Temple's bound by hand for the lowest S level of charges −2, −1, +5 with masses 1, 2, 20

Particles 1, 2 and 3 have charges −2, −1, +5 and masses 1, 2, 20, and move in continuous space. With ħ = 1,
H = p₁²/2 + p₂²/4 + p₃²/40 − 10/r₁ − 5/r₂ + 2/r₁₂,
where r₁ and r₂ are measured from particle 3 and p₃ = −p₁ − p₂.
The S sector has L = 0 and even parity. Its continuum starts at E∞ = −47.61904761…, the 1s energy of the pair (1, 3), whose reduced mass is about 0.9524. Enclose its lowest level E₁ with a single exponential, relative to the binding energy B = E∞ − E₁.

Bounds are rounded outwards (lower ones down, upper ones up). Gaps and the final percentages come from the printed numbers.

Removing the recoil. Particle 3's kinetic energy and a share of particle 1's attraction form a hydrogenic problem, so p₃²/40 − 0.476/r₁ ≥ −20 × 0.476²/2. That leaves an atom with a fixed centre:
H ≥ H′ = p₁²/2 + p₂²/4 − 9.524/r₁ − 5/r₂ + 2/r₁₂ − 2.26576

The next level. Removing the positive term 2/r₁₂ lowers the first levels to −72.6190… (1s1s), −53.8690… (1s2s) and −50.3968… (1s3s). On 1s1s and 1s2s, r₁₂ has the matrix D ≈ [0.22427, −0.044376; −0.044376, 0.62367], and by Cauchy–Schwarz 1/r₁₂ is at least the operator that is D⁻¹ on them and 0 elsewhere (Bazley's projection). Adding 2D⁻¹ to their energies gives [−63.5738, 0.6436; 0.6436, −50.6164], with eigenvalues −63.606 and −50.585. 1s3s and the higher states stay put, so, rounding down, E₂ ≥ −50.59. With no level in between, (H − E₁)(H + 50.59) ≥ 0, which is Temple's E₁ ≥ ⟨H⟩ − σ²/(−50.59 − ⟨H⟩) for a state with ⟨H⟩ < −50.59 and variance σ².

An uncorrelated function. Take φ = exp(−9.5r₁ − 8.5r₂), with θᵢ the angle at particle i:
Hφ/φ = −67.25 − 0.025/r₁ − 0.325/r₂ + 2/r₁₂ − 4.0375 cos θ₃.
Here ⟨1/r₁⟩ = 9.5, ⟨1/r₂⟩ = 8.5, ⟨1/r₁₂⟩ ≈ 5.6042 and ⟨cos θ₃⟩ = 0, so ⟨H⟩ ≈ −67.250 − 0.238 − 2.763 + 11.208 = −59.043, which rounds up to −59.04. Also ⟨1/r₁₂²⟩ ≈ 53.634, ⟨1/r₁²⟩ = 180.5, ⟨1/(r₁r₁₂)⟩ = 325261/5184, ⟨1/r₂²⟩ = 144.5, ⟨1/(r₂r₁₂)⟩ = 302005/5184, ⟨cos² θ₃⟩ = 1/3 and ⟨cos θ₃/r₁₂⟩ ≈ 1.1181. The covariances of 1/r₁, 1/r₂, 1/r₁₂ and cos θ₃ are
[90.250, 0, 9.5033, 0; 0, 72.250, 10.621, 0; 9.5033, 10.621, 22.227, 1.1181; 0, 0, 1.1181, 0.33333].
Weighted by the coefficients in Hφ/φ, the diagonal gives 0.06 + 7.63 + 88.91 + 5.43 and the cross terms −32.81, so σ² ≈ 69.22. Subtracting 69.22/8.45 gives −67.24 ≤ E₁ ≤ −59.04.

A correlated function. Take φ = exp(−9.5r₁ − 9r₂ + 0.7r₁₂):
Hφ/φ = −70.02375 − 0.025/r₁ − 0.05/r₂ + 0.95/r₁₂ + 6.65 cos θ₁ + 3.15 cos θ₂ − 4.275 cos θ₃.
Here ⟨1/r₁⟩ ≈ 9.060, ⟨1/r₂⟩ ≈ 8.536, ⟨1/r₁₂⟩ ≈ 5.267, ⟨cos θ₁⟩ ≈ 0.6281, ⟨cos θ₂⟩ ≈ 0.6630 and ⟨cos θ₃⟩ ≈ −0.04885, so ⟨H⟩ ≈ −70.024 − 0.227 − 0.427 + 5.004 + 4.177 + 2.088 + 0.209 = −59.2. The covariances of 1/r₁, 1/r₂, 1/r₁₂, cos θ₁, cos θ₂ and cos θ₃ are
[84.00, −0.7307, 9.395, −1.367, 1.044, 0.1063; −0.7307, 74.68, 9.916, 1.044, −1.300, 0.09575; 9.395, 9.916, 19.05, −0.4572, −0.4826, 1.044; −1.367, 1.044, −0.4572, 0.1932, −0.05080, −0.1519; 1.044, −1.300, −0.4826, −0.05080, 0.1762, −0.1368; 0.1063, 0.09575, 1.044, −0.1519, −0.1368, 0.3288].
Weighted by the coefficients in Hφ/φ, the diagonal gives 0.05 + 0.19 + 17.19 + 8.54 + 1.75 + 6.01 and the cross terms −8.27, so σ² ≈ 25.46. Subtracting 25.46/8.61 gives −62.16 ≤ E₁ ≤ −59.20.

For scale, a separate calculation with 91 Hylleraas terms gives −59.52987 ≤ E₁ ≤ −59.52965, whose upper end gives B ≈ 11.9. These are several choices of exp(−αr₁ − βr₂ + γr₁₂), some tuned on a coarse grid:
choice | α, β, γ | E₁ ≤ | σ² | E₁ ≥ | gap/B
hydrogenic | 9.5238…, 9.0909…, 0 | −58.71 | 81.67 | −68.77 | 0.85
tuned for ⟨H⟩ at γ = 0 | 9, 7.5, 0 | −59.29 | 82.95 | −68.83 | 0.80
tuned for Temple at γ = 0 | 9.5, 8.5, 0 | −59.04 | 69.22 | −67.24 | 0.69
tuned for ⟨H⟩ | 9, 8, 0.3 | −59.36 | 52.9 | −65.40 | 0.51
tuned for Temple | 9.5, 9, 0.7 | −59.20 | 25.46 | −62.16 | 0.25
exact cusps | 9.5238…, 9.0909…, 4/3 | −58.89 | 57.8 | −65.86 | 0.59

One more term, ψ = (1 + t f) exp(−9.5r₁ − 9r₂ + 0.7r₁₂), with t chosen for the lower bound:
f | t | E₁ ≤ | σ² | E₁ ≥ | gap/B
r₁₂² | −0.53 | −59.13 | 22.2 | −61.73 | 0.22
r₁r₂ cos θ₃ | 2.2 | −59.30 | 14.3 | −60.95 | 0.14
(r₁ − r₂)² | 0.22 | −59.219 | 24.62 | −62.08 | 0.24
r₂ | 0.21 | −59.26 | 24.2 | −62.06 | 0.24
r₂² | 3.2 | −59.35 | 20.46 | −61.69 | 0.20
The table leaves out f = r₁₂, r₁r₂, r₁ and (r₁₂ − r₂), each of which removes under 3% of the lower bound's error. For f = r₁r₂ cos θ₃, in Lehmann's form, E₁ ≥ −50.59 + ‖(H + 50.59)ψ‖²/⟨ψ|H + 50.59|ψ⟩ ≈ −50.59 − (99.60 − 8.760t + 1.933t²)/(8.610 + 0.08280t − 0.02751t²), which at t = 2.2 is at least −60.95.

Measured from −59.52965, that function's upper bound is 1.9% of B higher and its lower bound 12% lower, against 110% without repulsion. Bazley's small matrix itself gives E₁ ≥ −63.61, which is 34% lower.